H₄³⁺ as a chain of two pairs, lowest δ state: a lower bound from the local energy of a combination of Slater functions

An electron moves around these fixed nuclei, with positions (x, y, z) in bohr:
  1: charge 1 at (0, 0, −21)
  2: charge 1 at (0, 0, −9)
  3: charge 1 at (0, 0, 9)
  4: charge 1 at (0, 0, 21)
E is the lowest level that is odd in x and y. In atomic units, without the constant repulsion between the nuclei, H = −∇²/2 + V, where V is the sum over the nuclei of −(charge)/(distance from the nucleus). The lowest such state is χ = xy times a positive function, as it has no nodes beyond those that its symmetry forces. Since ∇²χ = 0, ∇²(χf) = χΔf, where Δf = ∇²f + 2∇χ·∇f/χ.
A variational calculation with many Gaussians gives E ≈ −0.2123 (computed). The task is to prove a lower bound without a basis set.

Terms that are alike share a coefficient, and are written as sums:
  Σ is over all the nuclei
  Σ_A is over nuclei 1 and 4
  Σ_B is over nuclei 2 and 3
  Σ_K is over the pairs (1, 2) and (4, 3), 12 apart
  Σ_L is over the pair (2, 3), 18 apart
Inside a sum, a is the electron's distance from the first nucleus and b from the second. So |∇a| = 1 and Δa = 6/a, and c = ∇a·∇b is the cosine of the angle between the directions to the two nuclei. Also r² = x² + y² + z².

For a positive function P, which may have cusps but no kink across a surface, the local energy of φ = χP is
  W = Hφ/φ = V − ΔP/(2P).
For any state ψ of this symmetry, integration by parts gives ⟨ψ|H − W|ψ⟩ = ∫|∇ψ − ψ∇φ/φ|²/2 ≥ 0, so E ≥ inf W (Barta's inequality). If P is a linear combination of fixed functions, W ≥ a given bound is one linear constraint on the coefficients for each point, so the best bound comes from linear programs, and needs no integrals. Only a few constraints are active. Adding a multiple of f to P changes W at the rate ((V − W)f − Δf/2)/P. The sum of these rates, weighted by the active constraints' Lagrange multipliers, is the rate at which the best bound starts to change, so it gives the coefficient's sign. The exception is an f that outgrows P far away, as a negative coefficient would then make P negative. Limits are for ε → 0⁺. Where W diverges, the constraint is that its leading coefficient is not negative, and the rates are those of that coefficient. The rates use the printed coefficients. Multipliers and optimized values are only computed. The multipliers add up to 1, apart from those where W diverges, and negligible ones are left out. “Proved” means that P > 0 and W ≥ the bound were verified for all configurations by interval arithmetic on boxes, with 1/r as a coordinate far away, and with each pole bounded through its coefficient. Proved bounds are rounded down, and the gaps and their percentages come from the bounds and E as printed.

Far away, W tends to −k²/2 if P falls off as exp(−kr), so the bound can only approach E if k ≤ √(−2E) ≈ 0.652. Start with equal orbitals on all the nuclei, P = Σ(exp(−0.56a)). At a nucleus, W has a pole with coefficient 1.68/P minus the charge. For one nucleus of each kind:
  nucleus 1: P ≈ 1.001, coefficient 0.678
  nucleus 2: P ≈ 1.001, coefficient 0.678
No pole is negative, and E ≥ −0.288 is proved, which leaves a gap of 0.076 to the computed E. W is lowest at (0, 0, 0), 9.0 from nuclei 2 and 3, which is constraint (1).

Each new term comes from a scan of simple ones, with exponents and constants sized from the variational calculation. Every candidate in turn is added, with all the coefficients roughly optimized, and is set aside if that fails or makes them very large. One of the rest is picked by how close its bound comes to the computed E, with a penalty for a long formula. The other candidates shown are sampled afterwards, favouring those that gain, but leaving out any that beat it or nearly tie. Pairs of the candidates shown are tried too, though some may be skipped. A pair is kept only if it looks clearly better than those tried that include the term picked and have no tiny coefficient. The search also tries dropping a term that it added earlier. These tries are reported only when they are adopted.

Round 1. About 60 candidates are tried for a term βf, including these:
  f = Σ_L((a − b)² exp(−0.28a − 0.28b)), Δf = Σ_L((12(a − b)/a − 1.68(a − b)²/a − 12(a − b)/b − 1.68(a − b)²/b + 4(1 − c) + 0.1568(1 + c)(a − b)²) exp(−0.28a − 0.28b)).
  f = Σ_K((a − b)² exp(−0.28a − 0.28b)), Δf = Σ_K((12(a − b)/a − 1.68(a − b)²/a − 12(a − b)/b − 1.68(a − b)²/b + 4(1 − c) + 0.1568(1 + c)(a − b)²) exp(−0.28a − 0.28b)).
  f = Σ_B(exp(−0.56a)/(10 + a)), Δf = Σ_B((−3.36/(a(10 + a)) + 0.3136/(10 + a) − 6/(a(10 + a)²) + 1.12/(10 + a)² + 2/(10 + a)³) exp(−0.56a)).
  f = Σ_A(a exp(−0.56a)), Δf = Σ_A((6/a − 4.48 + 0.3136a) exp(−0.56a)). It outgrows P far away, so β ≥ 0.
  f = Σ_L(exp(−0.28a − 0.28b)), Δf = Σ_L((−1.68/a − 1.68/b + 0.1568(1 + c)) exp(−0.28a − 0.28b)).
With all the coefficients optimized again:
  f | rate at (1) | best β | bound
  Σ_L((a − b)² exp(−0.28a − 0.28b)) | −2.0 | −0.063 | −0.275
  Σ_K((a − b)² exp(−0.28a − 0.28b)) | −0.11 | −0.091 | −0.270
  Σ_B(exp(−0.56a)/(10 + a)) | −0.00077 | −6.6 | −0.280
  Σ_A(a exp(−0.56a)) | −0.0022 | no gain (meaning under about 1% of what is left to gain)
  Σ_L(exp(−0.28a − 0.28b)) | 0.078 | 0.11 | −0.280
Keep Σ_K((a − b)² exp(−0.28a − 0.28b)), so that P = Σ(exp(−0.56a)) + β Σ_K((a − b)² exp(−0.28a − 0.28b)).
With β = −0.09, E ≥ −0.271 is proved, which leaves a gap of 0.059.

Round 2. About 60 candidates are tried for a term γf, including these:
  f = Σ_A(exp(−0.56a)/(20 + a)), Δf = Σ_A((−3.36/(a(20 + a)) + 0.3136/(20 + a) − 6/(a(20 + a)²) + 1.12/(20 + a)² + 2/(20 + a)³) exp(−0.56a)).
  f = Σ_L(ab exp(−0.5a − 0.5b)), Δf = Σ_L((6a/b + 6b/a − 4a − 4b + 2c + 0.5ab − ac − bc + 0.5abc) exp(−0.5a − 0.5b)).
  f = exp(−0.56√(200 + r²)), Δf = (0.3136r²/(200 + r²) + 0.56r²/((200 + r²)√(200 + r²)) − 3.92/√(200 + r²)) exp(−0.56√(200 + r²)).
  f = Σ_L(ab exp(−0.28a − 0.28b)), Δf = Σ_L((6a/b + 6b/a − 0.56a(4 + c) − 0.56b(4 + c) + 2c + 0.1568ab(1 + c)) exp(−0.28a − 0.28b)). It outgrows P far away, so γ ≥ 0.
  f = Σ_B(a³ exp(−0.56a)), Δf = Σ_B((24a − 6.72a² + 0.3136a³) exp(−0.56a)). It outgrows P far away, so γ ≥ 0.
  f = Σ_K((a² − b²) exp(−a)), Δf = Σ_K((−10a + 6b²/a + a² − b² + 4bc) exp(−a)).
  f = Σ_L(exp(−0.56a − 0.28b) + exp(−0.28a − 0.56b)), Δf = Σ_L((−3.36/a − 1.68/b + 0.0784(5 + 4c)) exp(−0.56a − 0.28b) + (−1.68/a − 3.36/b + 0.0784(5 + 4c)) exp(−0.28a − 0.56b)).
With all the coefficients optimized again:
  f | best γ | bound
  Σ_A(exp(−0.56a)/(20 + a)) | no gain
  Σ_L(ab exp(−0.5a − 0.5b)) | 0.28 | −0.262
  exp(−0.56√(200 + r²)) | 21 | −0.240
  Σ_L(ab exp(−0.28a − 0.28b)) | 0.024 | −0.239
  Σ_B(a³ exp(−0.56a)) | 0.0026 | −0.259
  Σ_K((a² − b²) exp(−a)) | no gain
  Σ_L(exp(−0.56a − 0.28b) + exp(−0.28a − 0.56b)) | 1.5 | −0.263
Keep Σ_L(ab exp(−0.28a − 0.28b)), so that P = Σ(exp(−0.56a)) + β Σ_K((a − b)² exp(−0.28a − 0.28b)) + γ Σ_L(ab exp(−0.28a − 0.28b)).
With γ = 0.02 and β = −0.04, E ≥ −0.239 is proved, which leaves a gap of 0.027.
At the optimum, the active constraint is:
  (1) (8.2, 0, 11.5), 8.6 from nucleus 3: multiplier 1

Round 3. So far k = 0.56. Try other values in P = Σ(exp(−ka)) + β Σ_K((a − b)² exp(−0.5ka − 0.5kb)) + γ Σ_L(ab exp(−0.5ka − 0.5kb)), optimizing the coefficients for each:
  k = 0.46: −0.2412
  k = 0.52: −0.2335
  k = 0.56: −0.2389
  k = 0.61: −0.2500
  k = 0.65: −0.2598
Keep k = 0.52, so that P = Σ(exp(−0.52a)) + β Σ_K((a − b)² exp(−0.26a − 0.26b)) + γ Σ_L(ab exp(−0.26a − 0.26b)).
With γ = 0.03 and β = −0.04, E ≥ −0.235 is proved, which leaves a gap of 0.023.
At the optimum, the active constraints are:
  (1) (6.4, 0, 11.8), 7.0 from nucleus 3: multiplier 0.79
  (2) (0, 0, 1.5), 7.5 from nucleus 3: multiplier 0.21

Round 4. About 60 candidates are tried for a term δf, including these:
  f = Σ_B(a³ exp(−0.52a)), Δf = Σ_B((24a − 6.24a² + 0.2704a³) exp(−0.52a)). It outgrows P far away, so δ ≥ 0.
  f = Σ_K(ab exp(−0.5a − 0.5b)), Δf = Σ_K((6a/b + 6b/a − 4a − 4b + 2c + 0.5ab − ac − bc + 0.5abc) exp(−0.5a − 0.5b)).
  f = Σ_B(exp(−a)), Δf = Σ_B((1 − 6/a) exp(−a)).
  f = Σ_K(exp(−0.26a − 0.26b)/(a + b)), Δf = Σ_K((−1.56/(a(a + b)) − 1.56/(b(a + b)) + 0.1352(1 + c)/(a + b) − 6/(a(a + b)²) − 6/(b(a + b)²) + 1.04(1 + c)/(a + b)² + 4(1 + c)/(a + b)³) exp(−0.26a − 0.26b)).
  f = Σ_A(exp(−0.52a)), Δf = Σ_A((0.2704 − 3.12/a) exp(−0.52a)).
  f = Σ_B(a exp(−0.52a)), Δf = Σ_B((6/a − 4.16 + 0.2704a) exp(−0.52a)).
  f = Σ_L((a − b) exp(−0.52a) + (b − a) exp(−0.52b)), Δf = Σ_L((6/a − 3.12(a − b)/a − 6/b + 1.04(c − 1) + 0.2704(a − b)) exp(−0.52a) + (−6/a + 6/b − 3.12(b − a)/b + 1.04(c − 1) + 0.2704(b − a)) exp(−0.52b)).
With all the coefficients optimized again:
  f | rates at (1), (2) | weighted sum | best δ | bound
  Σ_B(a³ exp(−0.52a)) | −3.6, −9.9 | −4.9 | no gain
  Σ_K(ab exp(−0.5a − 0.5b)) | 0.0091, −0.0011 | 0.0070 | 0.13 | −0.2331
  Σ_B(exp(−a)) | −0.0052, −0.0028 | −0.0047 | −0.24 | −0.2324
  Σ_K(exp(−0.26a − 0.26b)/(a + b)) | 0.00044, −0.00011 | 0.00032 | 7.0 | −0.2324
  Σ_A(exp(−0.52a)) | −0.0081, −0.00018 | −0.0064 | −0.41 | −0.2313
  Σ_B(a exp(−0.52a)) | 0.19, −0.074 | 0.13 | 0.045 | −0.2310
  Σ_L((a − b) exp(−0.52a) + (b − a) exp(−0.52b)) | −0.32, 0.59 | −0.13 | −0.0024 | −0.2333
Keep Σ_B(a exp(−0.52a)), so that P = Σ(exp(−0.52a)) + β Σ_K((a − b)² exp(−0.26a − 0.26b)) + γ Σ_L(ab exp(−0.26a − 0.26b)) + δ Σ_B(a exp(−0.52a)).
With δ = 0.05, γ = 0.05 and β = −0.04, E ≥ −0.2313 is proved, which leaves a gap of 0.019.
At the optimum, the active constraints are:
  (1) (0, 0, 2.1), 6.9 from nucleus 3: multiplier 0.59
  (2) (3.7, 0, 12.4), 5.0 from nucleus 3: multiplier 0.41

Round 5. About 60 candidates are tried for a term ηf, including these:
  f = exp(−0.52√(50 + r²)), Δf = (0.2704r²/(50 + r²) + 0.52r²/((50 + r²)√(50 + r²)) − 3.64/√(50 + r²)) exp(−0.52√(50 + r²)).
  f = Σ_L(exp(−0.26a − 0.26b)), Δf = Σ_L((−1.56/a − 1.56/b + 0.1352(1 + c)) exp(−0.26a − 0.26b)).
  f = Σ_B(a² exp(−a)), Δf = Σ_B((14 − 10a + a²) exp(−a)).
  f = Σ_B(a² exp(−1.5a)), Δf = Σ_B((14 − 15a + 2.25a²) exp(−1.5a)).
With all the coefficients optimized again:
  f | rates at (1), (2) | weighted sum | best η | bound
  exp(−0.52√(50 + r²)) | 0.041, −0.00078 | 0.024 | 0.74 | −0.2252
  Σ_L(exp(−0.26a − 0.26b)) | 0.011, −0.00089 | 0.0061 | 1.5 | −0.2261
  Σ_B(a² exp(−a)) | −0.021, 0.13 | 0.041 | 0.063 | −0.2299
  Σ_B(a² exp(−1.5a)) | −0.0063, −0.0094 | −0.0076 | −0.11 | −0.2303
Keep exp(−0.52√(50 + r²)), so that P = Σ(exp(−0.52a)) + β Σ_K((a − b)² exp(−0.26a − 0.26b)) + γ Σ_L(ab exp(−0.26a − 0.26b)) + δ Σ_B(a exp(−0.52a)) + η exp(−0.52√(50 + r²)).
With η = 0.8, δ = 0.06, γ = 0 and β = −0.04, E ≥ −0.2253 is proved, which leaves a gap of 0.013.

Round 6. The term Σ_L(ab exp(−0.26a − 0.26b)) now adds little, as the others alone can reach −0.2252.
Drop it, so that P = Σ(exp(−0.52a)) + β Σ_K((a − b)² exp(−0.26a − 0.26b)) + δ Σ_B(a exp(−0.52a)) + η exp(−0.52√(50 + r²)).
With η = 0.8, δ = 0.06 and β = −0.04, E ≥ −0.2253 is proved, which leaves a gap of 0.013.
At the optimum, the active constraints are:
  (1) (3.6, 0, 12.6), 5.1 from nucleus 3: multiplier 0.94
  (2) (10, 0, 0), 13 from nuclei 2 and 3: multiplier 0.06

Round 7. About 60 candidates are tried for a term γf, including these:
  f = Σ_K(exp(−0.26a − 0.52b)), Δf = Σ_K((−1.56/a − 3.12/b + 0.0676(5 + 4c)) exp(−0.26a − 0.52b)).
  f = Σ_L((a + b) exp(−0.26a − 0.26b)), Δf = Σ_L((6/a − 1.56(a + b)/a + 6/b − 1.56(a + b)/b − 1.04(1 + c) + 0.1352(1 + c)(a + b)) exp(−0.26a − 0.26b)).
  f = Σ_B(exp(−0.52a)), Δf = Σ_B((0.2704 − 3.12/a) exp(−0.52a)).
  f = Σ_K(exp(−0.26a − 0.26b)), Δf = Σ_K((−1.56/a − 1.56/b + 0.1352(1 + c)) exp(−0.26a − 0.26b)).
With all the coefficients optimized again:
  f | rates at (1), (2) | weighted sum | best γ | bound
  Σ_K(exp(−0.26a − 0.52b)) | 0.0090, −0.00016 | 0.0085 | 1.4 | −0.2222
  Σ_L((a + b) exp(−0.26a − 0.26b)) | −0.023, 0.22 | −0.0084 | −0.052 | −0.2250
  Σ_B(exp(−0.52a)) | 0.013, −0.013 | 0.011 | 0.17 | −0.2238
  Σ_K(exp(−0.26a − 0.26b)) | 0.012, −0.0017 | 0.011 | 1.3 | −0.2181
Keep Σ_K(exp(−0.26a − 0.26b)), so that P = Σ(exp(−0.52a)) + β Σ_K((a − b)² exp(−0.26a − 0.26b)) + δ Σ_B(a exp(−0.52a)) + η exp(−0.52√(50 + r²)) + γ Σ_K(exp(−0.26a − 0.26b)).
With γ = 1.3, η = 3.5, δ = 0.158 and β = −0.033, E ≥ −0.2183 is proved, which leaves a gap of 0.0060.
At the optimum, the active constraints are:
  (1) (9.4, 0, 5.3), 10 from nucleus 3: multiplier 0.73
  (2) (5.7, 0, 12.5), 6.7 from nucleus 3: multiplier 0.24
  (3) (0, 0, 12.1), 3.1 from nucleus 3: multiplier 0.03
  (4) (ε, 0, 9), on nucleus 3: the coefficient of 1/ε in W, multiplier 0.0053

Round 8. About 60 candidates are tried for a term ζf, including these:
  f = Σ_L((a + b) exp(−0.26a − 0.26b)).
  f = Σ_L((a² − b²) exp(−a) + (b² − a²) exp(−b)), Δf = Σ_L((−10a + 6b²/a + a² − b² + 4bc) exp(−a) + (6a²/b − 10b − a² + 4ac + b²) exp(−b)).
  f = Σ_L(ab exp(−0.5a − 0.5b)).
  f = Σ_K((a + b)² exp(−0.26a − 0.26b)), Δf = Σ_K((12(a + b)/a − 1.56(a + b)²/a + 12(a + b)/b − 1.56(a + b)²/b + 4(1 + c) − 2.08(1 + c)(a + b) + 0.1352(1 + c)(a + b)²) exp(−0.26a − 0.26b)). It outgrows P far away, so ζ ≥ 0.
  f = Σ_B(exp(−a)).
With all the coefficients optimized again:
  f | rates at (1), (2), (3), (4) | weighted sum | best ζ | bound
  Σ_L((a + b) exp(−0.26a − 0.26b)) | 0.022, −0.011, −0.020, −0.076 | 0.012 | 0.18 | −0.2171
  Σ_L((a² − b²) exp(−a) + (b² − a²) exp(−b)) | 0.13, 0.79, −16, −750 | −4.2 | −0.00089 | −0.2168
  Σ_L(ab exp(−0.5a − 0.5b)) | −0.00049, −0.00015, −0.00023, −0.0078 | −0.00044 | −1.9 | −0.2174
  Σ_K((a + b)² exp(−0.26a − 0.26b)) | −0.12, −0.52, −3.5, −5.4 | −0.35 | no gain
  Σ_B(exp(−a)) | −0.00054, −0.0024, 0.025, 2.3 | 0.012 | 0.58 | −0.2167
Some of their pairs, including the one that looked best, as ζf + κg:
  f | g | best ζ, κ | bound
  Σ_L((a + b) exp(−0.26a − 0.26b)) | Σ_L(ab exp(−0.5a − 0.5b)) | 0.12, −0.85 | −0.2170
  Σ_L(ab exp(−0.5a − 0.5b)) | Σ_B(exp(−a)) | −0.57, 0.51 | −0.2167
  Σ_L((a + b) exp(−0.26a − 0.26b)) | Σ_L((a² − b²) exp(−a) + (b² − a²) exp(−b)) | 0.26, −0.0011 | −0.2154
  Σ_L((a² − b²) exp(−a) + (b² − a²) exp(−b)) | Σ_B(exp(−a)) | 0.00053, 0.95 | −0.2167
Keep Σ_L((a + b) exp(−0.26a − 0.26b)) and Σ_L((a² − b²) exp(−a) + (b² − a²) exp(−b)), so that P = Σ(exp(−0.52a)) + β Σ_K((a − b)² exp(−0.26a − 0.26b)) + δ Σ_B(a exp(−0.52a)) + η exp(−0.52√(50 + r²)) + γ Σ_K(exp(−0.26a − 0.26b)) + ζ Σ_L((a + b) exp(−0.26a − 0.26b)) + κ Σ_L((a² − b²) exp(−a) + (b² − a²) exp(−b)).
With κ = −0.001, ζ = 0.3, γ = 4, η = 1.2, δ = 0.27 and β = −0.029, E ≥ −0.2156 is proved, which leaves a gap of 0.0033.

In all, P = Σ(exp(−0.52a)) − 0.029 Σ_K((a − b)² exp(−0.26a − 0.26b)) + 0.27 Σ_B(a exp(−0.52a)) + 1.2 exp(−0.52√(50 + r²)) + 4 Σ_K(exp(−0.26a − 0.26b)) + 0.3 Σ_L((a + b) exp(−0.26a − 0.26b)) − 0.001 Σ_L((a² − b²) exp(−a) + (b² − a²) exp(−b))
gives E ≥ −0.2156. The gap is 1.6% of the binding energy, −E.